Band bottom of a hexagonal array of antidots with space group P6̄2c

A particle in the infinite continuum has H = −∇²/(4π²) + V. The cell is spanned by two unit vectors 120° apart and a perpendicular one of length 1.6. With centres in fractional coordinates, V = 10 in balls of radius 0.16 centred at (1/3, 2/3, 1/4) and (2/3, 1/3, 3/4); V = 20 in balls of radius 0.23 centred at (0, 2/3, 0), (0, 2/3, 1/2), (1/3, 1/3, 0), (1/3, 1/3, 1/2), (2/3, 0, 0) and (2/3, 0, 1/2); and V = 0 elsewhere. Bound its least energy E₀.

Bounds are rounded outwards (lower ones down, upper ones up), and each term in a sum's upper bound is rounded up. Percentage widths come from the printed numbers.

The balls fill f = 2×(4π/3)×0.16³/(1.6×√3/2) ≈ 0.02476 and 6×(4π/3)×0.23³/(1.6×√3/2) ≈ 0.220685 of the cell. So ⟨V⟩ ≈ 4.6613, its variance is σ² ≈ 69.022, and 0 ≤ E₀ ≤ 4.67. Wave vectors are listed in the reciprocal basis, so exp(2πi G·r) is periodic for integers G = (h, j, l), and |G|² = (4/3)[h² + hj + j² + (75/256)l²]. The ground state is periodic, and every wave but the constant has kinetic energy t = |G|² ≥ 0.390625. Temple's bound fails, since 0.390625 doesn't exceed ⟨V⟩. Capping all those t at 0.390625 lowers H to 0.390625 + V minus 0.390625 times the projector on the constant. So E is a lower bound if 0.390625 + V − E is positive, with harmonic mean at least 0.390625. At E = 0.09 that mean is 1/(0.02476/10.300625 + 0.220685/20.300625 + 0.754555/0.300625) ≈ 0.396.

The Fourier coefficients are V(G) = Σ V f F S, where F = 3(sin x − x cos x)/x³ at x = 2π|G| × radius, and S is the mean of exp(−2πi G·r) over the centres. Let w sum |V(G)|² over a set of equivalent G, so that by Parseval the w total σ². Among the first shells, it vanishes for (0, 0, 1), (0, 0, 3) and (1, 1, 1). Off the constant, H ≥ t, so by the Schur complement any E below 0.390625 with Σ w/(t − E) ≤ ⟨V⟩ − E is a lower bound. Try E = −4.23, with F and w calculated from unrounded values:

G | count | t | x | F | S | w | w/(t + 4.23) ≤
(1, 0, 0) | 6 | 4/3 | 1.16, 1.67 | 0.872, 0.748 | −0.5, 0 | 0.06988 | 0.013
(0, 0, 2) | 2 | 1.5625 | 1.26, 1.81 | 0.851, 0.710 | −1, 1 | 17.063 | 2.946
(1, 0, 1) | 12 | 331/192 | 1.32, 1.90 | 0.836, 0.683 | −0.866, 0 | 0.3860 | 0.065
(1, 0, 2) | 12 | 139/48 | 1.71, 2.46 | 0.736, 0.512 | 0.5, 0 | 0.09975 | 0.014
(1, 1, 0) | 6 | 4 | 2.01, 2.89 | 0.650, 0.379 | 1, −0.5 + 0.866i | 15.3077 | 1.860

The remaining 36.096, or 52% of σ², has t ≥ 931/192 and adds at most 3.976. The total, 8.874, is under ⟨V⟩ − E ≥ 8.891, so E₀ ≥ −4.23, which is worse than 0.09, and even than min V.

Now keep all waves below t = Λ, and write [g] for a function's matrix in them. Schur's bound subtracts ([V²] − [V]²)/(Λ − E) from [V]. Capping the kinetic energy at Λ replaces [V] by [1/(Λ + V − E)]⁻¹ − Λ + E, since a positive g is at least [1/g]⁻¹. Either way, E is a lower bound if t plus that matrix has no eigenvalue below E.

waves | Λ | Ritz (upper) | Schur | capped | width/(⟨V⟩ − E₀) | time
1 | 0.391 | 4.67 | −6.06 | 0.09 | 121% | 4 ms
23 | 2.90 | 1.24 | −4.58 | 0.53 | 19% | 10 ms
43 | 4.39 | 1.05 | −3.16 | 0.64 | 11% | 14 ms
135 | 8.85 | 0.93 | −0.45 | 0.73 | 5.3% | 82 ms
391 | 52/3 | 0.878 | 0.716 | 0.797 | 2.1% | 0.7 s
989 | 31.1 | 0.861 | 0.803 | 0.821 | 1.1% | 14 s

So 0.821 ≤ E₀ ≤ 0.861. The table's percentages take ⟨V⟩ − E₀ as 3.8003. From 135 waves on, the width falls about as Λ^−1.3. The Ritz state has kinetic energy 0.68, and 0.39% and 0.73% of its weight in the two sets of balls, which fill 2.5% and 22%.

Second-order perturbation theory has Σw/t ≈ 0.0524 + 10.9203 + 0.2239 + 0.0344 + 3.8269, plus at most 7.445. Its energy, in [−17.85, −10.39], is provably too low.

At other strengths:

V scaled by | ⟨V⟩ | capped, one wave | E₀ from 391 waves
−1 | −4.66 | −19.70 | [−16.69, −16.38]
0.25 | 1.17 | 0.08 | [0.535, 0.557]
1 | 4.66 | 0.09 | [0.797, 0.878]
4 | 18.65 | 0.09 | [0.91, 1.13]